A Delsarte–Yudin test of the axes through the 2-element subsets of 14 objects as a ground state of −r on ℝP¹²

N = 91 undirected axes in ℝ¹³ act as classical particles. Two at an angle θ have the distance r = sin θ. The energy E sums −r over all 4095 pairs, and E₀ is its minimum. The candidate is the axes through the vectors in ℝ¹⁴ with 2 entries 12 and 12 entries −2, normalized, in the hyperplane of zero sum.

Bounds are rounded outwards (lower ones down, upper ones up). Unlike other decimals, differences from a bound (also as percentages) use its printed value.

Each has squared length 336. Moving j of the positive entries, in C(2, j) C(12, j) ways, lowers the dot product by 196j, so the inner product of the unit vectors is 1 − (7/12)j. For axes these inner products are squared.

With t = cos²θ, a pair has f(t) = −(1 − t)^(1/2). The zonal polynomials of ℝP¹² are P₁ = (13t − 1)/12, P₂ = (85t² − 30t + 1)/56, P₃ = (2261t³ − 1615t² + 255t − 5)/896, … Decimals are calculated from unrounded values, and then rounded.
t | partners n | f | P₁ | P₂ | P₃
1/36 | 66 | −0.9860133 | −23/432 | 43/10368 | 5903/5971968
25/144 | 24 | −0.9090593 | 181/1728 | −4877/165888 | 0.0027062
So E/N = ½ Σ n f = −43.44715. The candidate's structure factors S_k = 1 + Σ n P_k are S₁ = 0, S₂ = 1309/2304, S₃ = 1.1302, so it's a 1-design. Any configuration's S_k are sums of squares, and for h = Σ c_k P_k,
2E/N = 91c₀ − h(1) + Σ n (f − h) + Σ_(k≥1) c_k S_k.
A bound needs h ≤ f and c₁, c₂, … ≥ 0.

Interpolating f at its own 1/36, 1/36, 25/144, 25/144 gives Newton coefficients −0.9860133, 0.5070926, 0.1412003, 0.08196292, and h = −0.9592776 + 0.5120556 P₁ + 0.119222 P₂ + 0.03248066 P₃. It proves E₀/N ≥ −43.4994, and misses the candidate by (c₂S₂ + c₃S₃)/2 ≈ 0.052.

With S₁ = 0 the 90 partners have the mean t = 1/15, so Jensen's inequality suggests a tangent there. At t = 1/15, f = −0.9660918 and f′ = 0.5175492, so the tangent is h = −0.9607836 + 0.4777377 P₁. The slack f − h = (t − 1/15)² f⁽²⁾(ξ)/2 is nonnegative, like every derivative of f. Hence E₀/N ≥ (91c₀ − h(1))/2 ≈ (91 × (−0.9607836) − (−0.4830459))/2, and
−43.4742 ≤ E₀/N ≤ −43.4471.

These bounds differ by 0.0271, which is 9.6% of the 0.282 saved over random positions. Of the slack, 25.1% comes from t = 1/36 and 74.9% from t = 25/144. The candidate is not a ground state: numerical descent reaches a verified E/N ≤ −43.4678, which is below the candidate's E/N by 0.0207, or 76% of the gap. So −43.4742 ≤ E₀/N ≤ −43.4678.